Effective mass along ∇y from the ground state's density, in a rectangular lattice with plane group p2gg

In the infinite continuum, H = −∇² + (∇²√ρ)/√ρ has ground state √ρ, where

ρ = 1 + 0.35 C₁ − 0.5 C₂ − 0.25 C₃
C₁ = cos x cos y
C₂ = cos 2y
C₃ = sin x sin 2y

The coordinates are the phases of the reciprocal basis vectors, in which ∇² = ∂x² + 0.75∂y². For small k along ∇y the lowest band is φ|k|². Bound φ = m/m*, which is also a mean-field condensate's superfluid fraction at this density.

Bounds are rounded outwards (lower ones down, upper ones up). Percentages come from the printed numbers.

For periodic u, the state √ρ exp(iκ(y + u)) has energy κ²J, where J = ⟨ρ|∇(y + u)|²⟩ is a mean over the cell. The best u is exact to order κ², so φ = min J/0.75. Subdividing the cell proves 0.14 ≤ ρ ≤ 1.59, so φ ≥ 0.14. By Cauchy–Schwarz, any conserved current also gives a lower bound. A uniform one gives φ ≥ 1/⟨1/ρ⟩ ≥ 0.73, and straight streamlines (Leggett) the mean of each line's harmonic mean, φ ≥ 0.74. At fixed y, ρ averages to 1 − 0.5 cos 2y, so the best u(y) gives the harmonic mean of that, φ ≤ 0.87.

Any u has a residual r = ∇·ρ∇(y + u), and correcting it would lower J by exactly ⟨r (−∇·ρ∇)⁻¹ r⟩. Replacing ρ there by its extremes puts the minimum between J − R/0.14 and J − R/1.59, where R = ⟨r (−∇²)⁻¹ r⟩. These eleven waves are needed, with −∇²f = tf:

wave | t | mean square
f₁ = cos x sin y | 1.75 | 1/4
f₂ = sin 2y | 3 | 1/2
f₃ = sin x cos 2y | 4 | 1/4
f₄ = sin x | 1 | 1/2
f₅ = sin 2x cos y | 4.75 | 1/4
f₆ = cos 2x sin 2y | 7 | 1/4
f₇ = cos x sin 3y | 7.75 | 1/4
f₈ = sin 2x cos 3y | 10.75 | 1/4
f₉ = sin 4y | 12 | 1/2
f₁₀ = sin x cos 4y | 13 | 1/4
f₁₁ = cos 2x sin 4y | 16 | 1/4

∇y·∇C₁ = −0.75 f₁, ∇y·∇C₂ = −1.5 f₂ and ∇y·∇C₃ = 1.5 f₃. So u = 0 has r = −0.2625 f₁ + 0.75 f₂ − 0.375 f₃ and R = 0.2625²×(1/4)/1.75 + 0.75²×(1/2)/3 + 0.375²×(1/4)/4 ≈ 0.1124, giving −0.08 ≤ φ ≤ 0.91, which gains nothing from below. Next vary u in f₁, f₂ and f₃.

−∇·(C₁∇f₁) = (3/8) f₂ + (7/8) f₆
−∇·(C₂∇f₁) = −(1/8) f₁ + (13/8) f₇
−∇·(C₃∇f₁) = (5/16) f₅ − (17/16) f₈
−∇·(C₁∇f₂) = (3/4) f₁ + (9/4) f₇
−∇·(C₂∇f₂) = 3 f₉
−∇·(C₃∇f₂) = −3 f₁₀
−∇·(C₁∇f₃) = (7/8) f₅ + (13/8) f₈
−∇·(C₂∇f₃) = (1/2) f₄ + (7/2) f₁₀
−∇·(C₃∇f₃) = (3/2) f₉ − 2 f₁₁

With coefficients c₁, c₂ and c₃, J = 0.75 + 0.13125 c₁ − 0.75 c₂ + 0.1875 c₃ + 0.453125 c₁² + 0.13125 c₁c₂ + 1.5 c₂² + c₃². Near its minimum, u = −0.18 f₁ + 0.26 f₂ − 0.09 f₃ has J ≈ 0.633 and
r = −0.0045 f₁ − 0.006375 f₂ − 0.015 f₃ − 0.0225 f₄ + 0.0135 f₅ + 0.055125 f₆ − 0.351 f₇ + 0.099 f₈ + 0.35625 f₉ − 0.3525 f₁₀ + 0.045 f₁₁.
Then R ≈ 0.0123 (its largest parts being 43% from f₉, 32% from f₇ and 19% from f₁₀), so 0.72 ≤ φ ≤ 0.84. The best u has the symmetry of ∇y·∇ρ, and all such waves up to a cutoff give:

symmetrized waves in u | J/0.75 ≤ | φ ≥ | φ ≤ | width/(1 − φ) | time
4 with t ≤ 4 | 0.85 | 0.72 | 0.84 | 66% | 1 ms
9 with t ≤ 9.75 | 0.837 | 0.740 | 0.829 | 49% | 0.9 ms
21 with t ≤ 22.75 | 0.821 | 0.806 | 0.819 | 7.1% | 1 ms
49 with t ≤ 52 | 0.81719 | 0.81613 | 0.81710 | 0.53% | 1 ms
108 with t ≤ 118.75 | 0.816921 | 0.816868 | 0.816916 | 0.026% | 3 ms
238 with t ≤ 261.75 | 0.81690670 | 0.81690601 | 0.81690664 | 0.00034% | 4 ms

So 1.22413009 ≤ m*/m ≤ 1.22413104. Second order in ρ − 1 gives 1 − 0.1124/0.75, which is provably too high, by about 18% of 1 − φ. Along ∇x, φ lies in [0.974, 0.975], so that direction is lighter.

Changing the modulation gives:

ρ | second order | certified φ
1 + 0.175 C₁ − 0.25 C₂ − 0.125 C₃ | 0.963 | [0.960, 0.961]
1 − 0.175 C₁ + 0.25 C₂ + 0.125 C₃ | 0.963 | [0.962, 0.963]
1 − 0.5 C₂ − 0.25 C₃ | 0.863 | [0.851, 0.852]
1 + 0.35 C₁ − 0.25 C₃ | 0.975 | [0.974, 0.975]
1 + 0.35 C₁ − 0.5 C₂ | 0.862 | [0.832, 0.833]